Rotating before bounding: the Ising model in a tilted field on a single bond

Each site has a spin ½ with Pauli matrices X, Y, Z, and a string is a product of these. Enclose the lowest eigenvalue E₀ of
  (a) H = 3Z₁Z₂ − 4X₁ − 4X₂ − 2Z₁ − 2Z₂
  (b) H = −Z₁Z₂ − 4X₁ − 4X₂ − Z₁ − Z₂

Bounds, including intermediate ones, are rounded outwards (lower ones down, upper ones up). Percentages come from the rounded numbers as printed.

(a) A sum Σ aP of mutually anticommuting strings squares to Σ a², so it is at least −√(Σ a²). Splitting the terms into such groups,
  −4X₁ − 2Z₁ ≥ −√(16 + 4) = −2√5
  −4X₂ + 3Z₁Z₂ ≥ −√(16 + 9) = −5
  −2Z₂ ≥ −2
and E₀ ≥ −7 − 2√5 ≥ −11.4722.

A unitary U = exp(iθG/2) keeps the spectrum but changes this bound, so G and θ can be chosen to improve it. A string P that anticommutes with G becomes U†PU = cP + i·sPG, where c = cos θ and s = sin θ. G = Y₁Z₂ with c = 0.6, s = 0.8 sends
  3Z₁Z₂ → 1.8Z₁Z₂ + 2.4X₁, −4X₁ → −2.4X₁ + 3.2Z₁Z₂, −4X₂ → −2.4X₂ − 3.2Y₁Y₂, −2Z₁ → −1.2Z₁ − 1.6X₁Z₂
and gives H′ = 5Z₁Z₂ − 2.4X₂ − 3.2Y₁Y₂ − 1.2Z₁ − 1.6X₁Z₂ − 2Z₂.
G = X₁Y₂ with c = 0.96, s = −0.28 sends
  −2.4X₂ → −2.304X₂ − 0.672X₁Z₂, −3.2Y₁Y₂ → −3.072Y₁Y₂ + 0.896Z₁, −1.2Z₁ → −1.152Z₁ − 0.336Y₁Y₂, −1.6X₁Z₂ → −1.536X₁Z₂ + 0.448X₂, −2Z₂ → −1.92Z₂ + 0.56X₁X₂
and gives H″ = 5Z₁Z₂ − 1.856X₂ − 2.208X₁Z₂ − 3.408Y₁Y₂ − 0.256Z₁ − 1.92Z₂ + 0.56X₁X₂.

Grouping again,
  −0.256Z₁ + 0.56X₁X₂ ≥ −0.616
  −1.856X₂ − 2.208X₁Z₂ + 5Z₁Z₂ ≥ −5.773
  −1.92Z₂ − 3.408Y₁Y₂ ≥ −3.912
so E₀ ≥ −10.301.

For an upper bound, use the original H and take the state (unnormalized, with Z = 1 on ↑):
  2|↑↑⟩ + 2|↑↓⟩ + 2|↓↑⟩ + |↓↓⟩ on sites 1 and 2, with ⟨X₁⟩ = ⟨X₂⟩ = 12/13, ⟨Z₁⟩ = ⟨Z₂⟩ = 3/13, ⟨Z₁Z₂⟩ = −3/13
This gives ⟨H⟩ = 3·(−3/13) − 4·(12/13) − 4·(12/13) − 2·(3/13) − 2·(3/13) = −9.

Hence −10.301 ≤ E₀ ≤ −9, a gap of 14% of the trial energy's depth below the spectrum's mean (at 0). Numerically (uncertified) E₀ ≈ −9.0000, so the lower bound has all of the slack.

(b) Grouping the terms,
  −4X₁ − Z₁ ≥ −√(16 + 1) = −√17
  −4X₂ − Z₂ ≥ −√(16 + 1) = −√17
  −Z₁Z₂ ≥ −1
and E₀ ≥ −1 − 2√17 ≥ −9.2463.

G = Y₁Z₂ with c = 0.96, s = 0.28 sends
  −Z₁Z₂ → −0.96Z₁Z₂ − 0.28X₁, −4X₁ → −3.84X₁ + 1.12Z₁Z₂, −4X₂ → −3.84X₂ − 1.12Y₁Y₂, −Z₁ → −0.96Z₁ − 0.28X₁Z₂
and gives H′ = 0.16Z₁Z₂ − 4.12X₁ − 3.84X₂ − 1.12Y₁Y₂ − 0.96Z₁ − 0.28X₁Z₂ − Z₂.
G = Y₂ with c = 0.96, s = 0.28 sends
  0.16Z₁Z₂ → 0.1536Z₁Z₂ + 0.0448Z₁X₂, −3.84X₂ → −3.6864X₂ + 1.0752Z₂, −0.28X₁Z₂ → −0.2688X₁Z₂ − 0.0784X₁X₂, −Z₂ → −0.96Z₂ − 0.28X₂
and gives H″ = 0.1536Z₁Z₂ + 0.0448Z₁X₂ − 4.12X₁ − 3.9664X₂ + 0.1152Z₂ − 1.12Y₁Y₂ − 0.96Z₁ − 0.2688X₁Z₂ − 0.0784X₁X₂.

Grouping again,
  −4.12X₁ − 0.96Z₁ − 1.12Y₁Y₂ ≥ −4.377
  −3.9664X₂ − 0.2688X₁Z₂ + 0.1536Z₁Z₂ ≥ −3.979
  −0.0784X₁X₂ + 0.0448Z₁X₂ + 0.1152Z₂ ≥ −0.147
so E₀ ≥ −8.503.

For an upper bound, use the original H and take the state:
  7|↑↑⟩ + 5|↑↓⟩ + 5|↓↑⟩ + 4|↓↓⟩ on sites 1 and 2, with ⟨X₁⟩ = ⟨X₂⟩ = 22/23, ⟨Z₁⟩ = ⟨Z₂⟩ = 33/115, ⟨Z₁Z₂⟩ = 3/23
This gives ⟨H⟩ = −3/23 − 4·(22/23) − 4·(22/23) − 33/115 − 33/115 = −961/115 ≤ −8.3565.

Hence −8.503 ≤ E₀ ≤ −8.3565, a gap of 1.8% of the trial energy's depth below the spectrum's mean (at 0). Numerically E₀ ≈ −8.3717, so the lower bound has 90% of the slack.